Gap of a valence-bond solid of spin 2

An infinite chain repeats the sites A, B, of spins 2, 2. H = Σhᵢ has P(4) on AB and P(2) + (1/2)P(3) + (1/3)P(4) on BA, where P(J) projects two neighbours on total spin J. Bound the bulk gap Δ.

All bounds are rounded outwards (lower ones down, upper ones up). The percentage width comes from the printed bounds, as does the percentage after “at least”, which is rounded down.

The ground state Ω has n = 1, 3 spin-½ singlets on AB, BA, which caps J at 3, 1, and is unique by the AKLT argument. With x = Sᵢ·Sᵢ₊₁:
AB: J = 0, 1, 2, 3, 4 has x = −6, −5, −3, 0, 4, so h = (x + 6)(x + 5)(x + 3)x/2520
BA: J = 0, 1, 2, 3, 4 has x = −6, −5, −3, 0, 4, so h = (x + 6)(x + 5)(101x² − 453x + 252)/15120

Upper bounds. The single mode ΣuᵢSᵢᶻΩ is orthogonal to Ω. Sᵢᶻ raises a bond's total spin J by at most 1, so the bond costs K|uᵢ − uᵢ₊₁|², with K the product of the top J's probability, the mean squared matrix element and the first penalty. Correlations are ⟨SᵢᶻSⱼᶻ⟩ = (Sᵢ+1)(Sⱼ+1)/3 times −n/(n+2) for each bond between.
bond | J: probability | squared element | K | −n/(n+2)
AB | 0: 1/10, 1: 27/100, 2: 7/20, 3: 7/25 | 3 → 4: 3/7 | 3/25 | −1/3
BA | 0: 2/5, 1: 3/5 | 1 → 2: 7/6 | 7/10 | −3/5
For uᵢ = (−1)ⁱ a cell has energy 82/25 and squared norm 14, so Δ ≤ 41/175. Optimizing a plane wave that alters Ω's matrix-product tensors on 1, 2, 3 sites (10, 62, 202 parameters, 0.1 s) gives Δ ≤ 0.198, 0.165, 0.161 at a phase per cell of 0. On 2 sites, waves with Sᶻ = 0, 1, 2 give 0.165, 0.165, 0.357.

On three sites the penalized spins of the two bonds overlap by 6j symbols. The lowest sectors of h₁ + h₂ with several states in which both bonds can be penalized:
sites | total spin | bond spins | overlaps | least nonzero level
ABA | 2 | 4 × 2,3,4 | [[6√5/35,3√7/70,1/70]] | 29400E⁴ − 83300E³ + 78789E² − 30445E + 4116 = 0, E = 0.3332
ABA | 3 | 4 × 2,3,4 | [[3√10/14,√21/14,1/14]] | 1176E⁴ − 3332E³ + 2727E² − 835E + 84 = 0, E = 0.2141
ABA | 4 | 4 × 2,3,4 | [[√110/14,√77/14,3/14]] | 1176E³ − 3332E² + 2423E − 487 = 0, E = 0.3438
ABA | 5 | 4 × 3,4 | [[√3/2,1/2]] | 24E² − 44E + 13 = 0, E = (11 − √43)/12
BAB has the same least levels as ABA.
Over all sectors, listed or not, the nonzero levels are at least 0.214 on ABA and BAB. As H² ≥ Σ(hᵢ + hᵢ₊₁)² − Σhᵢ², and h² is at most its largest weight times h, H² ≥ γH holds with γ, set by AB, equal to 0.214 + 0.214 − 1, which is not positive.

A short certificate, checked exactly:
on ABAB, 0.522{h₁,h₂} + {h₁,h₃} + 0.522{h₂,h₃} + 0.246P₁(4) + 0.566P₂(2) + 0.175P₂(3) + (299/3000)P₂(4) + 0.244P₃(4) ≥ 0
on BABA, 0.478{h₁,h₂} + {h₁,h₃} + 0.478{h₂,h₃} + 0.2P₁(2) + 0.025P₁(3) − 0.001P₁(4) + 0.47P₂(4) + 0.194P₃(2) + 0.03P₃(3) − 0.001P₃(4) ≥ 0
More distant products are ≥ 0, so adding the translates gives H² ≥ 0.04H, and Δ ≥ 0.04.

Lower bounds. Let εₘ be the least nonzero level of m consecutive terms with open ends. Terms more than 1 apart commute, so their products are ≥ 0, and ‖h‖ ≤ 1. Squaring the block and adding its translates, as Knabe did, then gives Δ ≥ (mεₘ − 1)/(m − 1), which no length below makes positive. Gosset and Mozgunov's weights j(m + 1 − j) on the terms give (35/32)(ε₅ − 1/7) at m = 5. More flexibly, a semidefinite program makes Σᵢⱼhᵢhⱼ/(m − |i − j|) − γΣhᵢ/m + Y⊗1 − 1⊗Y ≥ 0 on the block, where Y acts on the excited states of m − 1 terms, within each total spin. Over all translates Y cancels and only distant products are missing, so H² ≥ γH and Δ ≥ γ.
m | largest matrix | εₘ ≥ | its total spin and sites | Gosset–Mozgunov | unknowns in Y | γ | seconds
2 | 5 | 0.2140 | 3, ABA | none | 4 | fails (≈ −0.47) | 0.03
3 | 17 | 0.1892 | 2, ABAB | none | 68 | 0.0639 | 0.2
4 | 70 | 0.1905 | 3, ABABA | none | 1103 | 0.148 | 2
5 | 295 | 0.1858 | 3, ABABAB | 0.0469 | – | not run | 0.4

What mattered at m = 4. Each version of that inequality is limited by a worst block state (uncertified), whose products at distance 0, 1, … add up to about the best γ, in units of its energy. With Y = 0 it has 16, 34, 34, 16% of its energy on successive terms (averaged over degenerate states), whereas Y forces equal shares, on average over where the block starts.
version | % of its energy in the leading parts of h | products by distance | γ
Y = 0 | AB(4): 49, BA(2): 43, BA(3): 8, the rest: <1 | 0.958, −1.084, 0.113, 0.003 | none
no products beyond distance 1 | AB(4): 48, BA(2): 42, BA(3): 9, BA(4): 1 | 0.950, −1.058 | none
full | AB(4): 51, BA(2): 43, BA(3): 6, the rest: <1 | 0.969, −0.957, 0.130, 0.006 | 0.148

So 0.148 ≤ Δ ≤ 0.161, a width of 8.1% of the upper bound. The bound from the best explicit u above is too high by at least 45%.